An exciton moving across a magnetic field

An electron and a hole with mass ratio m_h/m_e = 1 have pseudomomentum K = 2 across a field B = 2, which puts their guiding centres K/B = 1 apart. In units with reduced mass and Coulomb coupling 1, their relative motion has H = ½p² + ½(x − 1)² + ½y² − 1/r. Enclose E, the lowest level with odd parity under y → −y and odd parity under z → −z, in the 3D continuum.

Bounds, including intermediate ones, are rounded outwards (lower ones down, upper ones up). Gaps and percentages come from the printed numbers.

Expanded, H = H₀ − 1/r with H₀ = ½p² + ½ρ² − x + 0.5, where ρ² = x² + y². Its normal modes have Ω = 1 along x; Ω = 1 along y, with one quantum of 1 for the odd parity, and motion along z is free. So its spectrum in the sector starts at E₀ = 2.

Dropping the harmonic terms leaves the Coulomb level n = 3, so E ≥ −1/18. Giving 0.11p² to the attraction puts its level n = 3 at −(1/18)/0.22. Then H₀ − 0.11p² starts at 2·√0.78 ≥ 1.7663. Together, E ≥ 1.5137. From above, the trial function r² e^(−λr) with nℓ, abs(m) = 3d, 1 has ⟨H⟩ = 0.5λ² − (1/3)λ + 0.5 + 4/λ², and λ = 1.8 gives E ≤ 2.7546.

To prove E ≥ ε, show that H − ε has no negative eigenvalue. For a share t of the kinetic energy, write H − ε = [t(p² + λ²)/2 − 1/r] + W. The bracket is diagonal in the Sturmians, which are Coulomb functions with the common exponent λ and ⟨1/r⟩ = 1. Its entries are tλn − 1, with n = radial nodes + ℓ + 1, so only the first few are negative. If W ≥ 0, then W ≥ WP(PWP)⁻¹PW for any projector P (Aronszajn), and with P on a few Sturmians that leaves a finite matrix. For one function φ, with w = ⟨s, Wφ⟩ on each Sturmian s, the determinant changes sign, so that one negative eigenvalue is lifted, if ⟨φ, Wφ⟩ + Σw²/(tλn − 1) < 0. Sturmians left out of a table have w = 0.

Take t = 0.14, λ = 2 and ε = 1.57. Then H₀ − 0.07p² starts at 2·√0.86 ≥ 1.8547. That is at least ε + tλ²/2 = 1.85, so W ≥ 0. For the single Sturmian φ with nℓ, abs(m) = 3d, 1,
  Wφ = [5.16/r − 3.07 + ½ρ² − x]φ.
The table has each operator's element between s and φ at λ = 1. By scaling, w is their sum with the weights −3.07/2 = −1.535, 0.5/2³ = 0.0625 and −1/2² = −0.25, plus 5.16 for s = φ.
s (nℓ, abs(m)) | overlap | ρ² | x | w | tλn − 1 | w²/(tλn − 1)
3d, 1 | 3 | 24 | 0 | 2.055 | −0.16 | −26.39
4d, 1 | −√6/2 | −12√6 | 0 | 0.04287 | 0.12 | 0.015
4f, 2 | 0 | 0 | −2√6 | 1.225 | 0.12 | 12.51
5d, 1 | 0 | 24√21/7 | 0 | 0.9820 | 0.4 | 2.411
5f, 2 | 0 | 0 | √3 | −0.4330 | 0.4 | 0.4687
5g, 1 | 0 | −30√14/7 | 0 | −1.002 | 0.4 | 2.510
6d, 1 | 0 | −6√14/7 | 0 | −0.2004 | 0.68 | 0.05906
6g, 1 | 0 | 6√35/7 | 0 | 0.3169 | 0.68 | 0.1477
The last column and ⟨φ, Wφ⟩ = 2.055 add up to −6.2 < 0. That lifts the bracket's only negative entry, so E ≥ 1.57.

Now P takes all Sturmians with n ≤ N. The upper bound is Rayleigh–Ritz's in the same shells, with its own λ, and both are checked in interval arithmetic.
N | functions | λ | t | lower | upper | gap/binding | seconds, given λ
3 | 1 | 2 | 0.14 | 1.57 | 2.76 | 5.4 | 0.01
4 | 3 | 1.7 | 0.16 | 1.60 | 2.29 | 3.1 | 0.01
5 | 7 | 2 | 0.114 | 1.64 | 2.09 | 2.0 | 0.02
7 | 22 | 2 | 0.1 | 1.690 | 1.90 | 0.96 | 0.02
9 | 50 | 2.5 | 0.066 | 1.720 | 1.830 | 0.50 | 0.02
12 | 125 | 2.5 | 0.059 | 1.749 | 1.795 | 0.21 | 0.06
16 | 308 | 3 | 0.041 | 1.767 | 1.7830 | 0.073 | 0.3
19 | 525 | 3 | 0.04 | 1.7739 | 1.7804 | 0.030 | 0.9
The binding energy obeys 0.2196 ≤ E₀ − E ≤ 0.2261, and relative gaps use its lower end. The earlier lower bounds fall short of the best upper one by 836% (free atom), 121% (shared kinetic energy) and 95.8% (one-function projection).

Keeping only the lowest angular momenta, at N = 16 and the same λ, with t searched afresh:
max ℓ | its weight in ψ at N = 19 (uncertified) | lower | upper
2 | 0.3776 | 1.52 | 2.61
3 | 0.1487 | 1.60 | 2.19
4 | 0.1981 | 1.64 | 2.03
5 | 0.0885 | 1.67 | 1.93
6 | 0.0784 | 1.693 | 1.88

The best Ritz function's moments (uncertified), with the first trial's in brackets, are ⟨1/r⟩ ≈ 0.337 (0.600), ⟨x²⟩ ≈ 1.41 (0.617), ⟨y²⟩ ≈ 1.47 (1.85), ⟨z²⟩ ≈ 10.4 (1.85) and ⟨x⟩ ≈ 0.958 (0).

Other levels, bounded the same way:
sector | level | lower | upper | level − E ≥ | ≤
even in y, even in z | 1 | 0.21703 | 0.21704 | −1.56337 | −1.55686
even in y, odd in z | 1 | 0.7417 | 0.7463 | −1.0387 | −1.0276
odd in y, even in z | 1 | 1.49514 | 1.49529 | −0.28526 | −0.27861

Varying K/B, which leaves E₀ the same:
K/B | binding at least | at most
0.1 | 0.2420 | 0.2512
0.6 | 0.232 | 0.244
1 | 0.2196 | 0.2261